Uncertainty principles compared for an inverse-square-plus-cubic potential in four dimensions

(a) A particle in four dimensions has H = −∇² + V with V = r³/2 + 5/r² (ħ²/2m = 1). E₀ is its lowest energy with angular momentum ℓ = 1. Find which inequalities for the kinetic energy T bound E₀, and how well.
(b) As in (a), with V = r³/2 + 7/r² and ℓ = 2.

Bounds are rounded outwards (lower ones down, upper ones up). Gaps and percentages come from the rounded numbers as printed.

(a) Writing ψ = rYf(r), with Y a spherical harmonic, makes f a radial function in 6 dimensions, with ∇²f = f″ + 5f′/r and weight r⁵.

The radial field r^q has divergence (q + 5)r^(q − 1), so Cauchy–Schwarz gives 4T⟨r^(2q)⟩ ≥ (q + 5)²⟨r^(q − 1)⟩². The power means ⟨r^k⟩^(1/k) grow with k.

Hardy, q = −1. T ≥ 4⟨1/r²⟩, so H ≥ U = r³/2 + 9/r², and
  r²(U − 11/2) = r⁵/2 − 11r²/2 + 9 = r(r − 5/3)²(r²/2 + 5r/3 + 25/6) + (203/54)(r − 625/406)² + 4007/43848 ≥ 0
gives E₀ ≥ 11/2 = 5.5.

Coulomb, q = 0. With s = 1/⟨1/r⟩, T ≥ 25/(4s²), while ⟨r³⟩ ≥ s³ and ⟨1/r²⟩ ≥ 1/s². So ⟨H⟩ ≥ F = s³/2 + 45/(4s²), and
  s²(F − 101/16) = s⁵/2 − 101s²/16 + 45/4 = s(s − 7/4)²(s²/2 + 7s/4 + 147/32) + (141/32)(s − 2401/1504)² + 31677/1540096 ≥ 0
gives E₀ ≥ 101/16 > 6.312.

Heisenberg, q = 1. With s = √⟨r²⟩, T ≥ 9/s², while ⟨r³⟩ ≥ s³ and ⟨1/r²⟩ ≥ 1/s². So ⟨H⟩ ≥ F = s³/2 + 14/s², and
  s²(F − 723/100) = s⁵/2 − 723s²/100 + 14 = (s − 9/5)²(s³/2 + 9s²/5 + 243s/50 + 1717/500) + (s − 423/250)² + 343/31250 ≥ 0
gives E₀ ≥ 723/100 = 7.23.

Upper bound. The mean energy of any trial state is at least E₀. The state f = r e^(−a²r²/2) has ⟨rⁿ⁺²⟩/⟨rⁿ⟩ = (n + 8)/(2a²) and ⟨r⟩ = 35√π/(32a), and kinetic energy 7a²/3. So ⟨H⟩ = 7a²/3 + 315√π/(128a³) + 5a²/3, which has a minimum near a = 1.10, and a = 13/12 gives E₀ ≤ 1183/432 + 8505√π/4394 + 845/432 < 8.126.

So 7.230 ≤ E₀ ≤ 8.126, a gap of 21% of the height above the bottom of the well (4.20). Numerically (uncertified) E₀ ≈ 8.1034. On the same scale the lower bounds 5.500, 6.312 and 7.230 miss it by 62%, 43% and 21%, and the upper by 0.54%.

(b) Writing ψ = r²Yf(r), with Y a spherical harmonic, makes f a radial function in 8 dimensions, with ∇²f = f″ + 7f′/r and weight r⁷.

The radial field r^q has divergence (q + 7)r^(q − 1), so Cauchy–Schwarz gives 4T⟨r^(2q)⟩ ≥ (q + 7)²⟨r^(q − 1)⟩².

Hardy, q = −1. T ≥ 9⟨1/r²⟩, so H ≥ U = r³/2 + 16/r², and
  r²(U − 39/5) = r⁵/2 − 39r²/5 + 16 = r(r − 11/6)²(r²/2 + 11r/6 + 121/24) + (2443/540)(r − 15/8)² + 17r/864 + 73/768 ≥ 0
gives E₀ ≥ 39/5 = 7.8.

Coulomb, q = 0. With s = 1/⟨1/r⟩, T ≥ 49/(4s²), while ⟨r³⟩ ≥ s³ and ⟨1/r²⟩ ≥ 1/s². So ⟨H⟩ ≥ F = s³/2 + 77/(4s²), and
  s²(F − 87/10) = s⁵/2 − 87s²/10 + 77/4 = s(s − 19/10)²(s²/2 + 19s/10 + 1083/200) + (2509/500)(s − 39/20)² + 441s/20000 + 33811/200000 ≥ 0
gives E₀ ≥ 87/10 = 8.7.

Heisenberg, q = 1. With s = √⟨r²⟩, T ≥ 16/s², while ⟨r³⟩ ≥ s³ and ⟨1/r²⟩ ≥ 1/s². So ⟨H⟩ ≥ F = s³/2 + 23/s², and
  s²(F − 146/15) = s⁵/2 − 146s²/15 + 23 = (s − 2)²(s³/2 + 2s² + 6s + 2) + (64/15)(s − 15/8)² ≥ 0
gives E₀ ≥ 146/15 > 9.733.

Upper bound. The state f = r e^(−a²r²/2) has ⟨rⁿ⁺²⟩/⟨rⁿ⟩ = (n + 10)/(2a²) and ⟨r⟩ = 315√π/(256a), and kinetic energy 13a²/4. So ⟨H⟩ = 13a²/4 + 3465√π/(1024a³) + 7a²/4, which has a minimum near a = 1.12, and a = 9/8 gives E₀ ≤ 1053/256 + 385√π/162 + 567/256 < 10.541.

So 9.733 ≤ E₀ ≤ 10.541, a gap of 14% of the height above the bottom of the well (5.75). Numerically (uncertified) E₀ ≈ 10.5258. On the same scale the lower bounds 7.800, 8.700 and 9.733 miss it by 47%, 32% and 14%, and the upper by 0.26%.